A particle in a floor plan of eleven rectangles

· A · · · ·
· B C D E ·
F G H · I J
K · · · · ·

The columns are 3, 3, 4, 1, 2 and 3 wide, and the rows, from the top, 3, 2, 4 and 1 high. Bound the lowest eigenvalue λ of the continuum −∇² in the lettered region, with ψ = 0 on its walls. Then bound the probabilities of some well-occupied rectangles.

Bounds, including those on probabilities, are rounded outwards (lower ones down, upper ones up). Gaps and the probabilities' ranges come from the printed bounds.

Enlarging the region lowers λ, so the enclosing 16×10 box gives λ ≥ π²(1/256 + 1/100) ≥ 0.1372. Rounding it into a disc of the same area 92 also lowers it (Faber–Krahn), so λ ≥ 2.4048²π/92 ≥ 0.1974. Along a wall-to-wall chord of length ℓ, the kinetic energy is at least π²/ℓ² per unit probability. Summed over the axis-parallel chords through a point, 1/ℓ² is 1/100 + 1/81 = 181/8100 in B and G; 1/100 + 1/36 = 17/450 in C, E and H; 1/100 + 1/25 = 1/20 in F; 1/36 + 1/25 = 61/900 in I; 1/25 + 1/16 = 41/400 in J; 1/81 + 1/9 = 10/81 in A; and no less in D and K. So λ ≥ 181π²/8100 ≥ 0.2205.

The inscribed 7×6 rectangle BCGH gives λ ≤ 85π²/1764 ≤ 0.4756. A better trial state mixes the normalized ground states of three rectangles, each extended by zero: u₁ on BCGH (7×6, level 0.4756), u₂ on FGH (10×4, level 0.7156) and u₃ on ABG (3×9, level 1.219). Where they overlap, (∫uᵢuⱼ, ∫∇uᵢ·∇uⱼ) is (0.684, 0.256) for u₁u₂; (0.403, 0.131) for u₁u₃; (0.351, 0.0775) for u₂u₃. These are rounded to the safe side, and ψ = 10u₁ + 2u₂ + u₃ has ∫ψ² ≥ 141.824 and ∫|∇ψ|² ≤ 64.8114, so λ ≤ 0.4570.

Hersch's method gives each shared edge its own number p, and adds p∫ψ² over that edge to the energy on one side and −p∫ψ² on the other, which changes nothing in total. Each rectangle then separates into intervals with these Robin coefficients at their ends (∞ at walls), and λ is at least the lowest rectangle's level. The table gives each interval's two coefficients and its ground state, with rounded constants and coordinates measured within the rectangle, and adds up the exact levels, each rounded down.

rectangle | x ends: ground state | y ends: ground state | level ≥
A | (∞, ∞): sin(πx/3) | (−0.85, ∞): sinh(0.839(3−y)) | 1.096 − 0.704 = 0.392
B | (∞, 0.21): sin(0.631x) | (−0.33, 0.85): sinh(0.123(2−y) + 0.15) | 0.397 − 0.016 = 0.381
C | (−0.21, 1.41): sin(0.0387(4−x) + 0.027) | (−0.21, ∞): sin(0.623(2−y)) | 0.001 + 0.387 = 0.388
D | (−1.41, 0.96): cosh(1.44(1−x) + 0.80) | (∞, ∞): sin(πy/2) | −2.080 + 2.467 = 0.387
E | (−0.96, ∞): sinh(0.911(2−x)) | (0.82, ∞): sin(1.10(2−y)) | −0.831 + 1.220 = 0.389
F | (∞, −0.38): sinh(0.219x) | (1.22, ∞): sin(0.661(4−y)) | −0.048 + 0.437 = 0.389
G | (0.38, 0.03): cos(0.321x − 0.87) | (∞, 0.33): sin(0.532y) | 0.102 + 0.282 = 0.384
H | (−0.03, ∞): sin(0.373(4−x)) | (∞, 0.21): sin(0.493y) | 0.138 + 0.243 = 0.381
I | (∞, 0.54): sin(1.03x) | (∞, −0.82): sinh(0.818y) | 1.055 − 0.669 = 0.386
J | (−0.54, ∞): sinh(0.484(3−x)) | (∞, ∞): sin(πy/4) | −0.235 + 0.616 = 0.381
K | (∞, ∞): sin(πx/3) | (∞, −1.22): sinh(0.831y) | 1.096 − 0.690 = 0.406

Hence λ ≥ 0.381, set by B, H and J. Subdividing tightens this. Each row below uses the optimal p on its grid for the lower bound, and Rayleigh–Ritz with piecewise biquadratic functions for the upper one. Graded parts grow as 1:3:5:… from both ends.

parts per side | numbers p | functions | lower | upper | gap/upper | time
1 | 11 | 23 | 0.384 | 0.421 | 8.8% | 8 ms
2 equal | 66 | 133 | 0.395 | 0.415 | 4.8% | 20 ms
4 equal | 308 | 617 | 0.4036 | 0.4124 | 2.1% | 40 ms
8 equal | 1320 | 2641 | 0.4078 | 0.4118 | 0.97% | 0.1 s
8 graded | 1320 | 2641 | 0.4095 | 0.4114 | 0.46% | 0.1 s
16 graded | 5456 | 10913 | 0.41077 | 0.41131 | 0.13% | 0.6 s

The certificate's 0.381 closes 84% of the gap between the chords' 0.2205 and the upper bound 0.41131.

Add a potential ±v where the ground state has probability P. As a trial state it gives λ(±v) ≤ λ ± vP, so with λ ≤ 0.41131, Hersch's lower bounds on λ(+v) and λ(−v) confine P.

place | v | λ(+v) ≥ | λ(−v) ≥ | proved range of P | best trial state
G | 0.05 | 0.42904 | 0.39041 | 35.4% to 41.8% | 38.6%
H | 0.05 | 0.42800 | 0.39120 | 33.3% to 40.3% | 36.9%
B | 0.1 | 0.41994 | 0.39945 | 8.6% to 11.9% | 10.1%
C | 0.1 | 0.41968 | 0.39984 | 8.3% to 11.5% | 9.9%